Gap between bands 1 and 2 of a Dirac cone in a centred rectangular superlattice with plane group c2mm

In the infinite plane, H = σ·p + U + mσz with p = −i∇ and

U = 0
m = 0.1 − 0.6 C₁ + 0.3 C₂
C₁ = cos x cos y
C₂ = cos 2x

The coordinates are the phases of the reciprocal basis vectors b₁ and b₂, the second anticlockwise of the first, and energies are in units of ħ|b₁| times the cone's velocity. Reciprocal vectors G = (h, j) have integer entries with h + j even, and |G|² = h² + 2j². Number the bands in order as …, −1, 1, …, continuing from the bare cones. Bound Δ = min E₂(k) − max E₁(k).

Bounds, including those on ‖W‖ and |k| below, are rounded outwards (lower ones down, upper ones up). Percentages and bounds on Δ come from the printed numbers.

Subdivision and term-by-term estimates bound the two entries of W = U + mσz: −0.36 ≤ 0.1 − 0.6 C₁ + 0.3 C₂ ≤ 1 and −1 ≤ −0.1 + 0.6 C₁ − 0.3 C₂ ≤ 0.36. So ‖W‖ ≤ 1.

H has no lowest level, so a truncated matrix A gives no bound by itself. In the window |E| < 1.9, and for |k| ≤ 1.061, an omitted wave keeps a margin d = |G| − 1.061 − 1 − 1.9. If every d is positive, the omitted block of H − E has an inverse between ±1/d, even while W is being switched on. So by the Schur complement, with N states kept, bands 1 and 2 lie between levels N/2 + 1 and N/2 + 2 of A − R and the same levels of A + R, where R = Σ W|p⟩⟨p|W/d over the omitted states. A bound counts only if it falls inside the window. Where a coarse search puts the edges:

states | least d | E₁ at (1, 1/4), in A | certified | E₂ at (1/2, 1/2), in A | certified
18 | (√11 − 1.061) − 2.9 ≈ −0.64 | 0.8653 | no bound | 0.9946 | no bound
46 | (√24 − 1.061) − 2.9 ≈ 0.94 | 0.87582 | [0.87558, 0.87608] | 0.99861 | [0.99849, 0.99873]
86 | (√43 − 1.061) − 2.9 ≈ 2.60 | 0.87575 | [0.87575, 0.87576] | 0.99859 | [0.99859, 0.99860]

In A, E₁ is too low with 18 states and too high with 46 states, and E₂ is too low with 18 states and too high with 46 states. The lattice's symmetries, with the spin turned to match and time reversed for each reflection, leave 1/4 of the zone, a quadrilateral with corners Γ = (0, 0), (1, 0), (1, 1/4) and (0, 3/4).

k | bare cones | E₁ | E₂
Γ | 0, 1.73 | [0.087, 0.088] | [1.637, 1.638]
(1/2, 1/2) | 0.87, 0.87 | [0.728, 0.729] | [0.998, 0.999]
(1, 0) | 1.00, 1.00 | [0.851, 0.852] | [1.092, 1.093]
(1, 1/4) | 1.06, 1.06 | [0.875, 0.876] | [1.049, 1.050]

A is affine in k. On a triangle, the top Ritz value of A + R in the centre's states up to band 1 is convex, and so greatest at a corner. Six triangles give E₁ ≤ 0.959:

corners | top Ritz value there
Γ, (1/2, 1/8), (1/2, 1/2) | 0.096, 0.515, 0.825
Γ, (1/2, 1/2), (0, 3/8) | 0.095, 0.825, 0.516
Γ, (1, 0), (1/2, 1/8) | 0.097, 0.953, 0.514
(0, 3/8), (1/2, 1/2), (0, 3/4) | 0.557, 0.776, 0.959
(1/2, 1/8), (1, 0), (1, 1/4) | 0.559, 0.904, 0.946
(1/2, 1/8), (1, 1/4), (1/2, 1/2) | 0.554, 0.955, 0.777

For E₂, add to A − R a large multiple of the projector on the centre's states up to band 1. By its rank, the least eigenvalue is still at most the level that bounds E₂. That is concave, and so least at a corner. Six triangles give E₂ ≥ 0.907, as the worst cell keeps the better bound that the same test gave on a larger cell, from which it was cut:

corners | least eigenvalue there | bound kept from a larger cell
Γ, (1/4, 1/4), (0, 3/8) | 1.625, 1.295, 1.243 | –
Γ, (1/2, 1/8), (1/2, 1/2) | 1.604, 1.307, 0.900 | 0.907 on Γ, (1, 1/4), (1/2, 1/2)
Γ, (1, 0), (1, 1/4) | 1.541, 1.010, 0.958 | –
(0, 3/8), (1/2, 1/2), (0, 3/4) | 1.210, 0.921, 0.960 | –
(1/4, 1/4), (1/2, 1/2), (0, 3/8) | 1.291, 0.918, 1.240 | –
(1/2, 1/8), (1, 1/4), (1/2, 1/2) | 1.277, 0.977, 0.919 | –

Conversely, E₁ ≥ 0.8764151 at about (1.000, 0.234), found by the bisection below, and E₂ ≤ 0.9985924 at (1/2, 1/2), so Δ ≤ 0.1221773. The slack is the distance to that, as a share of its size. Now bisect the worst cell repeatedly, each half keeping its parent's bound if that is better.

triangles | max E₁ ≤ | min E₂ ≥ | Δ ≥ | slack | time
6 + 6 | 0.959 | 0.907 | −0.052 | 143% | 0.2 s
24 + 24 | 0.900 | 0.978 | 0.078 | 36% | 0.7 s
100 + 100 | 0.87642 | 0.99822 | 0.12180 | 0.31% | 3.2 s
100 + 400 | 0.8764166 | 0.9985918 | 0.1221752 | 0.0017% | 8.6 s

So 0.1221752 ≤ Δ ≤ 0.1221773. Discarding the cells whose bounds rule them out puts the maximum within 0.003 of (1, 0.234) and the minimum within 0.0096 of (1/2, 1/2), up to symmetry, so the gap is indirect.